An exciton in one subband of a thick well in a magnetic field

The attraction v is the mean of 1/√(r² + z²) over a Gaussian separation z with standard deviation w = 1. In excitonic units the relative motion in the continuum plane has H = −½∇² + V, with V = −v + 0.125r² for equal masses and zero pseudomomentum in a field B = 1. Enclose E, the third level with angular momentum m = 0.

Bounds are rounded outwards (lower ones down, upper ones up), and coefficients so as to lower each tangent and raise the parabola. Gaps and percentages come from the printed numbers.

Near 0, v ≈ 0.7979 ln(2.119/r), and far out v ≈ 1/r − 0.5/r³. Since V ≥ −1/r, the Coulomb level with two nodes, n = 5/2, gives E ≥ −1²/(2·2.5²) = −2/25. V is convex in 1/r, so it lies above its tangent at r = 2.1, 1.595 − 3.113/r. Hence E ≥ 1.595 − 3.113²/(2·2.5²) ≥ 0.819. V is concave in r², so it lies below the parabola −0.464 + 0.1413r² that touches at r = 3. Its frequency is ω = √0.2826, so E ≤ −0.464 + 5ω ≤ 2.195.

Some values, each from the unrounded v:
r | r·v | V | tangent | parabola
0.08 | 0.209 | −2.62 | −37.3 | −0.463
0.3 | 0.479 | −1.58 | −8.78 | −0.451
0.7 | 0.703 | −0.943 | −2.85 | −0.395
1 | 0.790 | −0.665 | −1.52 | −0.323
2 | 0.913 | 0.0434 | 0.0385 | 0.101
3 | 0.954 | 0.807 | 0.557 | 0.808
4 | 0.972 | 1.76 | 0.817 | 1.80
7 | 0.990 | 5.98 | 1.15 | 6.46
10 | 0.995 | 12.4 | 1.28 | 13.7

Temple's E ≥ ⟨H⟩ − variance/(ρ − ⟨H⟩) needs a floor ρ under all but three levels of m = 0. The tangent at r = 2.6, with n = 7/2, gives 2.499 − 5.243²/(2·3.5²) ≥ 1.376, which is below E. Counting nodes in a staircase below V gives ρ = 3.01.

Lehmann's and Ritz's bounds from (1 + αr)exp(−αr), with a geometric sequence of α chosen afresh in each row. The moments (uncertified) are Ritz's, and the variance is that of the mixture with the highest Temple bound. Gaps are relative to the last ⟨v⟩.
functions | first α | ratio | ⟨r⟩ | ⟨v⟩ | variance | lower | upper | gap/⟨v⟩ | seconds, given the α
3 | 1.2 | 1.2 | 2.72 | 0.652 | 0.59 | 0.9 | 2.5 | 3.3 | 0.04
4 | 0.9 | 1.2 | 2.63 | 0.649 | 0.82 | 1.0 | 2.4 | 2.9 | 0.03
5 | 1 | 1.2 | 3.00 | 0.480 | 0.33 | 1.77 | 2.12 | 0.72 | 0.04
7 | 0.9 | 1.2 | 2.83 | 0.486 | 0.092 | 1.958 | 2.032 | 0.15 | 0.05
10 | 0.9 | 1.2 | 2.76 | 0.489 | 0.0087 | 2.0029 | 2.0101 | 0.015 | 0.07
14 | 1 | 1.2 | 2.77 | 0.488 | 0.0015 | 2.00823 | 2.00912 | 0.0018 | 0.08
19 | 0.7 | 1.2 | 2.76 | 0.488 | 1.7e-4 | 2.00884 | 2.00899 | 3.1e-4 | 0.2

So 2.00884 ≤ E ≤ 2.00899. Half of the variance comes from r < 5.0 with three functions, and from r < 5.0 with 19. Relative to ⟨v⟩, the earlier lower bounds fall short of the best upper one by 428% (Coulomb) and 244% (tangent).

Varying w:
w | tangent | parabola | lower | upper
0.35 | 0.785 | 2.182 | 1.88149 | 1.88240
0.7 | 0.799 | 2.188 | 1.96214 | 1.96299
1 | 0.819 | 2.195 | 2.00884 | 2.00899
1.4 | 0.844 | 2.205 | 2.05396 | 2.05490
2.8 | 0.912 | 2.242 | 2.1518 | 2.1530